Torsional levels of dichlorofluoro(chloromethyl)silane

Let φ be the F–Si–C–Cl dihedral angle of dichlorofluoro(chloromethyl)silane (SMILES F[Si](Cl)(Cl)CCl). In cm⁻¹, on 2π-periodic functions,

H = −(d/dφ)F(d/dφ) + V, F = 0.462 − 0.003 cos φ − 0.046 cos 2φ,
V = 478 − 3 cos φ + 11 cos 2φ + 475 cos 3φ − 3 cos 4φ + 6 cos 5φ.

V was fitted to MP2/def2-TZVP energies along a relaxed scan (rms error 7 cm⁻¹), and F to the inverse reduced moment of inertia; the rounded numbers define H. Let E₀ < E₁ < … be the levels whose states are even in φ. Bound the ground level E₀ and the spacings above it, and find what they prove about the shape of dichlorofluoro(chloromethyl)silane. All claims are about this model, not about experiment.

Bounds, including derived ones, the tabulated min U and any figure marked "at least" or "at most", are rounded outwards (lower ones down, upper ones up). Percentages come from the printed numbers.

Between 0° and 180°, V peaks at 0° (964.0) and 121° (947.9). The well at 60° has V = 0.500 and V″ = 4199.41, so its harmonic quantum is √(2·0.483517·4199.41) = 63.726 and its harmonic ground level 32.363. The well at 180° has V = 8.000 and V″ = 4426.00, so its harmonic quantum is √(2·0.419000·4426.00) = 60.901 and its harmonic ground level 38.451.

For any S(φ), Barta's inequality with exp S gives E₀ ≥ min U, where U = V − (FS′)′ − FS′². A cosine series S makes U a polynomial in cos φ, whose minimum is checked by Sturm's theorem.

S = 4 cos φ − 2 cos 2φ gives U ≈ 470.4 + 6.4 cos φ + 11.5 cos 2φ + 467.0 cos 3φ + 0.9 cos 4φ + 6.4 cos 5φ − 0.2 cos 6φ, with the minima 3.4 at 60° and 3.0 at 180°.

S = −2.532 cos φ + 1.31 cos 2φ − 7.61 cos 3φ gives a U with the minima 31.451 at 56°, 31.444 at 66° and 33.392 at 169°.

S = 0.37565 cos φ − 0.73056 cos 2φ − 8.8627 cos 3φ − 0.21327 cos 4φ − 0.05902 cos 5φ − 0.47644 cos 6φ gives a U with the minima 32.0411 at 52°, 32.0413 at 61°, 32.0414 at 69° and 32.0413 at 180°.

cosines in S | best min U found | distance to the upper bound 32.063297, relative to the zero-point energy 31.6 | time
1 | 0.4 | 100% | 80 ms
2 | 2.9 | 92% | 90 ms
3 | 31.44 | 2.0% | 200 ms
4 | 31.47 | 1.9% | 200 ms
6 | 32.041 | 0.071% | 300 ms
8 | 32.0602 | 0.0098% | 600 ms
12 | 32.063229 | 0.00022% | 1.3 s

Excited levels need another argument. Keep cos mφ for m ≤ M. Within the omitted waves H ≥ 0.413m², and only the first 5 of them couple back, so a finite matrix bounds every level from below. That floor passes E₁ only from m ≈ √(38.26/0.413) = 9.6. The upper ends are Ritz values, and the results after this table use M = 48. Rows that would repeat the one above are left out.

M | E₀ | E₁ | time
8 | [−95, 59] | [−84, 73] | 9 ms
16 | [−12, 34] | [0, 40] | 20 ms
24 | [32.038, 32.072] | [38.17, 38.29] | 30 ms
32 | [32.063265, 32.063320] | [38.26205, 38.26224] | 30 ms
40 | [32.063296, 32.063297] | [38.262155, 38.262156] | 50 ms

In this table Barta's bound with 4 cosines is passed at M = 24. The lowest harmonic level, 32.363, is too high by at least 0.29.

With E₁ in [38.262155, 38.262156], the spacing E₁ − E₀ is 6.1988 to 6.1989. The same truncation works in the other sector, where the bounds are subtracted before rounding. Among sin mφ, the lowest level is at most 2×10⁻⁹ above E₀. E₀ is about 915.8 below the lowest peak, at 121°.

Which levels belong to the well at 180°? A Ritz vector's residual, over the certified distance to the neighbouring levels, bounds the error in any probability (Davis–Kahan), here by 3×10⁻⁵. The weights from 121° to 180°, with its symmetric images, are:

level | energy | weight
E₀ | [32.063296, 32.063297] | ≤ 0.001
E₁ | [38.262155, 38.262156] | ≥ 0.999

So E₁ is the first of these levels to lie mostly in that range, and it is below the well's rim, 947.9. That conformer of dichlorofluoro(chloromethyl)silane is 6.1988 to 6.1989 cm⁻¹ above the ground level. Against the well at 60°, the minima alone would say 7.50, and the harmonic levels 6.09.

Gaps and ratios use the printed bounds unless stated. Intermediate decimals and uncertified values are each rounded from full precision.